The best order of 5 unequal ions in a linear harmonic trap

5 classical particles move on the x axis: 2 of kind A (charge q = 1, trap energy 0.5x²), 2 of kind B (charge q = 1, trap energy 0.5x² − 0.2x) and 1 of kind C (charge q = 2, trap energy x² + 0.2x). A pair at distance r adds qq′/r. Find the order in the ground state, and enclose its energy E₀.

Bounds, including the cost of other orders, are rounded outwards (lower ones down, upper ones up) after allowing for numerical error, which can move even a round value, and the closest rival's energy is rounded down and its slack up. Percentages come from the printed bounds.

In a fixed order each pair energy is convex in x′ − x, so it lies above its tangent at trial positions, a constant force qq′/r². The particles then decouple. With G the net force on one from the others and the linear term, minimizing kx²/2 − Gx, where k = q, gives E ≥ E_trial − Σ (kx − G)²/(2k) for that whole order. Take ACABB at −1.88, −0.72, 0.31, 1.14, 2.05. For each later particle, a row gives the distance, the pair energy and the force on that particle.
A₁ | 1.16, 1.72414, 1.486 | 2.19, 0.45662, 0.209 | 3.02, 0.33113, 0.11 | 3.93, 0.25445, 0.065
C₂ | 1.03, 1.94175, 1.885 | 1.86, 1.07527, 0.578 | 2.77, 0.72202, 0.261
A₃ | 0.83, 1.20482, 1.452 | 1.74, 0.57471, 0.33
B₄ | 0.91, 1.0989, 1.208
particle | G | kx | slack
A₁ | −1.87 | −1.88 | 5.0×10⁻⁵
C₂ | −1.438 | −1.44 | 1.0×10⁻⁶
A₃ | 0.312 | 0.31 | 2.0×10⁻⁶
B₄ | 1.132 | 1.14 | 3.2×10⁻⁵
B₅ | 2.064 | 2.05 | 9.8×10⁻⁵
The rows' pair energies sum to 2.76634 + 3.73904 + 1.77953 + 1.0989, and the trap adds 4.30270. The minimum for ACABB is therefore in [13.68632, 13.68651].

trial for ACABB | lower | upper | gap/E₀
equal spacing 1 from −1.8, matched to the equilibrium | 13.01 | 13.84 | 6.1%
equilibrium rounded to 0.1 | 13.56 | 13.71 | 1.1%
equilibrium rounded to 0.01 | 13.68632 | 13.68651 | 0.0014%
equilibrium rounded to 0.001 | 13.6864447 | 13.6864539 | 6.7×10⁻⁵%

The closest rival, CAABB, taken at −1.49, −0.42, 0.36, 1.17, 2.08, has the unbalanced forces 0.009, −0.032, 0.006, 0.025, −0.017, so it can't go below its energy less its slack, 13.7609 − 0.0011 = 13.7598. Certifying all 30 orders at their equilibria, in interval arithmetic, took 0.05 s. The table has the lowest 14 and the highest two.
rank | order | spacings | E, at least
1 | ACABB | 1.16, 1.03, 0.83, 0.91 | 13.6864529
2 | CAABB | 1.07, 0.78, 0.81, 0.91 | 13.7608
3 | AACBB | 0.91, 1.03, 1.08, 0.93 | 13.7778
4 | ACBAB | 1.16, 1.04, 0.79, 0.92 | 13.848
5 | CABAB | 1.07, 0.79, 0.78, 0.91 | 13.919
6 | ACBBA | 1.16, 1.04, 0.80, 0.87 | 14.027
7 | CBAAB | 1.08, 0.76, 0.78, 0.92 | 14.074
8 | CABBA | 1.07, 0.79, 0.79, 0.87 | 14.097
9 | ABCAB | 0.92, 1.00, 1.05, 0.94 | 14.192
10 | CBABA | 1.08, 0.76, 0.79, 0.87 | 14.253
11 | AABCB | 0.90, 0.81, 0.97, 1.21 | 14.267
12 | BCAAB | 1.11, 1.01, 0.80, 0.93 | 14.280
13 | BACAB | 0.87, 1.01, 1.05, 0.95 | 14.371
14 | ABCBA | 0.92, 1.00, 1.06, 0.89 | 14.376
29 | BABAC | 0.85, 0.78, 0.74, 1.00 | 15.43
30 | BBAAC | 0.86, 0.75, 0.74, 1.00 | 15.58
The first equilibrium's energy is at most 13.6864530. So 13.6864529 ≤ E₀ ≤ 13.6864530, and the ground state is ACABB. Any other order costs at least 0.074 more, about 0.54% of E₀.